Levels of a spiked oscillator, bounded by its classical partition function

In the continuum in three dimensions, H = −∇² + V(r) (ħ = 1, mass ½), with V(r) = r² + 100/r⁴. Bound the lowest level E for ℓ = 0, 1, 2, 4, 6, 7 and 8, from integrals of the Boltzmann factor e^(−tV). Errors, in brackets, are relative to the kinetic energy.

Bounds are rounded outwards (lower ones down, upper ones up). Errors come from the printed numbers, unless stated otherwise.

Dividing out r^ℓ makes each of these levels a ground state in D = 3 + 2ℓ dimensions. There the classical partition function is Z = cJ/t^(D/2), with J = ∫r^(D−1) e^(−tV) dr and c = 2^(1−D)/Γ(D/2). Golden–Thompson gives e^(−tE) ≤ Z for every t (Symanzik's bound). One can instead bound the kinetic energy by the density's entropy (log-Sobolev), and then use Gibbs' variational principle. That raises the bound to E ≥ (D ln(e/2) − ln Z)/t, which is exact for an oscillator. For comparison, Hardy's inequality gives E ≥ min[V + 0.25(D − 2)²/r²]. From above, ψ = e^(−tV/2) has the energy ⟨V⟩ + 0.25t²⟨V′²⟩, where V′ = 2r − 400/r⁵. Integrals are enclosed in interval arithmetic, and errors are measured from the middle of a validated node count's interval.

For ℓ = 0, D = 3, c = 1/(2√π) and 11.265 < E < 11.266, with a kinetic energy near 1.27.
- Hardy's inequality gives the minimum of V + 0.25/r², at r ≈ 2.4, so E ≥ 8.81 (193%).
- Symanzik, at t = 3.1: J ≈ 3.840×10⁻¹² and ln Z ≈ −29.248, so E ≥ 9.43 (145%).
- Log-Sobolev, at t = 2: J ≈ 7.541×10⁻⁸, so tE is at least about 0.921 + 18.706, and E ≥ 9.81 (115%). Numerically, Gibbs' step causes 37% of the unrounded error.
- The trial state, at t = 0.52: ⟨V⟩ ≈ 10.045 and ⟨V′²⟩ ≈ 21.452, so E ≤ 11.50 (18%).

The log-Sobolev bound in the other sectors:
ℓ | c | t | J | ln Z | lower
1 | 1/(12√π) | 1.9 | 1.175×10⁻⁶ | −18.316 | 10.44 (73%)
2 | 1/(120√π) | 1.6 | 0.0001209 | −16.025 | 11.35 (40%)
4 | 1/(30240√π) | 1.3 | 0.1074 | −14.563 | 13.79 (11%)
6 | 1/(17297280√π) | 1.2 | 20.14 | −15.603 | 16.83 (3.2%)
7 | 1/(518918400√π) | 1.15 | 317.8 | −16.066 | 18.50 (1.8%)
8 | 1/(17643225600√π) | 1.1 | 5606.0 | −16.4398 | 20.245 (0.97%)

The other two lower bounds, the trial state's upper bound, and the true level with its uncertified kinetic energy:
ℓ | Hardy | Symanzik | trial state | E between | ⟨T⟩
1 | 9.15 (155%) | 9.79 (114%) | 11.92 (22%) | 11.581 and 11.582 | 1.57
2 | 9.80 (112%) | 10.32 (87%) | 12.62 (20%) | 12.199 and 12.200 | 2.15
4 | 11.93 (58%) | 11.79 (62%) | 14.65 (11%) | 14.219 and 14.220 | 3.92
6 | 14.83 (36%) | 13.69 (54%) | 17.34 (5.1%) | 17.026 and 17.027 | 6.13
7 | 16.48 (30%) | 14.76 (53%) | 18.88 (3.4%) | 18.630 and 18.631 | 7.28
8 | 18.21 (25%) | 15.91 (52%) | 20.52 (2.3%) | 20.3272 and 20.3273 | 8.44

Hardy beats Symanzik for ℓ = 4, 6, 7 and 8, but never beats log-Sobolev here.